The scattering parameter of the potential (e^(−r) − e^(−4r))/r in the d wave, bounded by its Born series

In the continuum in three dimensions, H = −∇² + g v(r) (ħ = 1, mass ½), with v(r) = (e^(−r) − e^(−4r))/r. At zero energy and ℓ = 2 the radial function R approaches r² − a/r³. How tightly do N Born terms confine a at g = −14 and g = 80, and what changes with ℓ = 3?

Bounds are rounded outwards (lower ones down, upper ones up), as is the limit on the eigenvalues x, but coefficients in formulas go to the nearest. Percentages, except shares of μ, come from the printed numbers.

In the Born series a = m₀g − m₁g² + m₂g³ − …, each order inserts v and the zero-energy Green function min(r, s)²/(5 max(r, s)³) once more. Piecewise Taylor polynomials enclose these nested integrals in 0.6 s:

m₀ = ∫ r⁶ v dr/5 = 12285/512 ≈ 23.99414
m₁ ≈ 0.1492412, m₂ ≈ 0.003028728, m₃ ≈ 0.00009052858, m₄ ≈ 3.191705×10⁻⁶, m₅ ≈ 1.218403×10⁻⁷, m₆ ≈ 4.845771×10⁻⁹

These are moments of a positive measure μ on the eigenvalues x of the Birman–Schwinger kernel K = √v (−∇²)⁻¹ √v, and a = ∫ g dμ/(1 + gx). Here Tr K = 3/20 = 0.15 and Tr K² ≈ 0.0028901, which exceeds each x², so 0 < x < 1/18.6. For g > −18.6, Jensen's inequality for dμ shows that 23.9941g/(1 + 0.00621990g) is below a for repulsion and above it for attraction. For x dμ it gives a ≤ 23.9941g − 0.149241g²/(1 + 0.0202942g). For (1 − 18.6x)dμ, whose mean is (m₁ − 18.6m₂)/(m₀ − 18.6m₁) ≈ 0.00437863, it gives a ≥ 23.0995g/(1 + 0.00437863g) + 0.894602g/(1 + 5g/93). With m₀m₂ − m₁² ≈ 0.050399, m₀m₃ − m₁m₂ ≈ 0.0017201 and m₁m₃ − m₂² ≈ 4.3374×10⁻⁶, the two-point Gauss rule sharpens the first formula to (23.9941g + 0.669695g²)/(1 + 0.0341307g + 0.0000860615g²). Decimals are shown rounded, while these formulas, the Born sums and the bounds use unrounded ones. The tables use such rules for N moments, fixing nodes at the ends of the range as needed (Radau, Lobatto), and gaps are relative to a as found by direct integration.

At g = −14 the sector has no bound state, since 14 < 18.6:
N | Born sum | lower | upper | gap
1 | −335.9 | −1359 | −335 | 269%
2 | −365.2 | −455 | −367 | 23%
3 | −373.5 | −396 | −376.7 | 5.1%
4 | −377.0 | −384.7 | −379.6 | 1.3%
5 | −378.7 | −382.0 | −380.54 | 0.38%
6 | −379.6 | −381.13 | −380.751 | 0.10%
7 | −380.10 | −380.867 | −380.7885 | 0.021%
Direct integration (uncertified) gives −380.7943, so the four-term sum misses by 1.0% and the Gauss rule by 0.31%.

At g = 80 the series diverges, its radius being below m₁/m₂ ≈ 49.28:
N | Born sum | lower | upper | gap
1 | 1920 | 362 | 1920 | 105%
2 | 964.4 | 1281 | 1740 | 31%
3 | 2515 | 1382 | 1556 | 12%
4 | −1193 | 1449 | 1516 | 4.5%
5 | 9266 | 1464 | 1490 | 1.8%
6 | −22670 | 1475.9 | 1485.1 | 0.62%
7 | 78950 | 1477.2 | 1480.28 | 0.21%
Direct integration (uncertified) gives 1479.28, so the upper bound has 55% of the slack at N = 4.

With ℓ = 3, R approaches r³ − a/r⁴:
m₀ = ∫ r⁸ v dr/7 = 2949075/4096 ≈ 719.9890
m₁ ≈ 0.8029162, m₂ ≈ 0.005177139, m₃ ≈ 0.00006191064
Now Tr K = 3/28 ≈ 0.10714 and Tr K³ ≈ 0.000018183, so 0 < x < 1/38. For g > −38, 713.309g/(1 + 0.000879194g) + 6.67960g/(1 + g/38) ≤ a ≤ 719.989g − 0.802916g²/(1 + 0.00644792g). At g = −14 that is −10258.9 ≤ a ≤ −10252.8, around the integrated −10254.52, a gap of 0.059% instead of 5.1%. The Gauss rule (719.989g + 8.63673g²)/(1 + 0.0131108g + 7.43033×10⁻⁶ g²) gives a ≤ −10254.30. Numerically, the largest x is 1/43.32 instead of 1/23.91, and its share of μ 0.26% instead of 3.5%.